Ground-state bootstrap of a double well coupled to three harmonic modes

On the whole of ℝ⁴, with ħ = 1, H = ½(p_x² + p_y² + p_z² + p_w²) + V and
  V = (x² − 1)² + 2(y − x²)² + z² + 3x²z² + 0.5(w − x²)².
Bound the ground energy E₀ on both sides.

Bounds, including derived ones, are rounded outwards (lower ones down, upper ones up). Widths, growth factors and percentages come from the printed numbers, and keep two significant digits.

Expanded, V = 3.5x⁴ + 3x²z² − 4x²y − x²w − 2x² + 2y² + z² + 0.5w² + 1. The ground state is invariant under z → −z and x → −x. The partial derivatives of V are
  V_x = 14x³ + 6xz² − 8xy − 2xw − 4x
  V_y = −4x² + 4y
  V_z = 6x²z + 2z
  V_w = −x² + w
Stationarity, ⟨[H, O]⟩ = 0, gives
  O = xp_x: ⟨p_x²⟩ = 14⟨x⁴⟩ + 6⟨x²z²⟩ − 8⟨x²y⟩ − 2⟨x²w⟩ − 4⟨x²⟩
  O = yp_y: ⟨p_y²⟩ = −4⟨x²y⟩ + 4⟨y²⟩
  O = zp_z: ⟨p_z²⟩ = 6⟨x²z²⟩ + 2⟨z²⟩
  O = wp_w: ⟨p_w²⟩ = −⟨x²w⟩ + ⟨w²⟩
  O = p_y: −4⟨x²⟩ + 4⟨y⟩ = 0
  O = p_w: −⟨x²⟩ + ⟨w⟩ = 0
So E₀ = ⟨ε⟩, with ε = 10.5x⁴ + 9x²z² − 10x²y − 2.5x²w − 4x² + 4y² + 2z² + w² + 1.

Every state has ⟨O†O⟩ ≥ 0, and the ground state also has ⟨O†[H, O]⟩ ≥ 0, as O cannot lower its energy. For O = ∂_x + W, with a polynomial W, these are ⟨P⟩ ≥ 0 and ⟨N⟩ ≥ 0, where
  P = xV_x + W² − W_x, N = ½V_xx − 2WV_x + 0.5|∇W|², and likewise in the other variables.

From below:
  O = ∂_x + 0.5x: P₁ = 14x⁴ + 6x²z² − 8x²y − 2x²w − 3.75x² − 0.5
  O = ∂_y + 2y − 2x²: P₂ = 4x⁴ − 12x²y + 8y² − 2
  O = ∂_z + 1.4z: P₃ = 6x²z² + 3.96z² − 1.4
  O = ∂_w + w − x²: P₄ = x⁴ − 3x²w + 2w² − 1
  ε − 0.5P₁ − 0.5P₂ − 0.5P₃ − 0.5P₄ = x⁴ + 3x²z² − 2.125x² + 0.02z² + 3.45
This equals 2.27 + 0.02z² + 3x²z² + vᵀGv, where the positive pivots of G's Gaussian elimination show that it is a sum of squares:
  v = (x², 1), G = [1, −1.0625; −1.0625, 1.18], pivots ≈ 1.0, 0.051
Hence E₀ ≥ 2.27.

From above:
  O = ∂_x + 7.3x: N₅ = −204.4x⁴ − 87.6x²z² + 116.8x²y + 29.2x²w + 79.4x² + 3z² − 4y − w + 24.645
  O = ∂_y + 2y + 0.1x²: N₆ = 0.8x⁴ + 15.2x²y + 0.02x² − 16y² + 4
  O = ∂_z + 3.4z: N₇ = −40.8x²z² + 3x² − 13.6z² + 6.78
  O = ∂_w + w: N₈ = 2x²w − 2w² + 1
  −ε − 0.0541N₅ − 0.253N₆ − 0.16N₇ − 0.511N₈ − 0.025V_y + 0.04V_w = 0.35564x⁴ + 2.26716x²z² − 0.16448x²y − 0.10172x²w − 0.7206x² + 0.048y² + 0.0137z² + 0.022w² + 0.1164y + 0.0941w − 4.9410945
This equals −5.4 + 0.0137z² + 2.26716x²z² + vᵀGv:
  v = (w, y, x², 1), G = [0.022, 0, −0.05086, 0.04705; 0, 0.048, −0.08224, 0.0582; −0.05086, −0.08224, 0.35564, −0.3603; 0.04705, 0.0582, −0.3603, 0.4589055], pivots ≈ 0.022, 0.048, 0.097, 0.050
Hence E₀ ≤ 5.4.

Give weight 1 to x and z and weight 2 to y, w and each momentum. Both conditions, for all O up to a total weight, and stationarity, for products of two such O, form a semidefinite program in the moments. Its least and greatest ⟨H⟩ bound E₀, and its duals are checked exactly. The width between the bounds is relative to the zero-point energy, E₀ − min V ≈ 3.77.

constraints | free moments | lower | upper | width | seconds
⟨V⟩ with position moments only | 14 | 0 | none | — | 0.05
weight 2, without ⟨O†[H, O]⟩ ≥ 0 | 11 | 2.32 | none | — | 0.07
weight 2 (12 operators) | 11 | 2.32 | 5.31 | 0.79 | 0.1
weight 3 (28 operators) | 36 | 3.754 | 4.02 | 0.071 | 0.3
weight 4 (72 operators) | 87 | 3.77046 | 3.7724 | 5.1×10⁻⁴ | 3
weight 5 (144 operators) | 226 | 3.7706672 | 3.7706750 | 2.1×10⁻⁶ | 66

Trial states give E₀ ≤ 3.868 (Hartree product) and E₀ ≤ 3.7706723 (20 oscillator states a variable). The bootstrap's upper bound passes the first at weight 4.

With constraints left out at weight 4, each bound's distance from the opposite end of the best interval, [3.7706672, 3.7706723], grows by the factor in brackets:

restriction | lower | upper
momenta appear in no product | 3.720 (×240) | 4.85 (×620)
no product of two momenta | 3.7685 (×10) | 3.7778 (×4.1)
⟨O†[H, O]⟩ ≥ 0 only to weight 3, stationarity kept | 3.7642 (×30) | 4.01 (×140)
no O of weight 4 acts on y | 3.7696 (×5.1) | 3.788 (×10)
no O of weight 4 acts on w | 3.77027 (×1.9) | 3.7771 (×3.7)

The same constraints bound other means. The further columns are uncertified.

mean of | certified at weight 4 | a loose optimum at weight 2, without ⟨O†[H, O]⟩ ≥ 0 | Hartree product state
y | [0.30154, 0.30227] | 1.06 | 0.26
w | [0.30154, 0.30227] | 1.06 | 0.26
x² | [0.30154, 0.30227] | 1.06 | 0.26
y² | [0.37363, 0.37416] | 1.37 | 0.32
z² | [0.26690, 0.26739] | 0.35 | 0.27
w² | [0.60940, 0.60991] | 1.62 | 0.57
x²y² | [0.15531, 0.15590] | not fixed | 0.083
z²w² | [0.15947, 0.15972] | not fixed | 0.15
yw | [0.11443, 0.11494] | 1.12 | 0.068

The covariance of x² and y² is in [0.0422, 0.0433], so they are correlated. The variance of z is at least 0.266, so the dipole sum rule makes its polarizability at least 4 × 0.266² ≥ 0.283. A Gaussian with variances 0.23, 0.25, 0.27 and 0.5, centred at (0, 0.23, 0, 0.23), gives E₀ ≤ 3.926, above the best upper bound by 4.1% of the zero-point energy.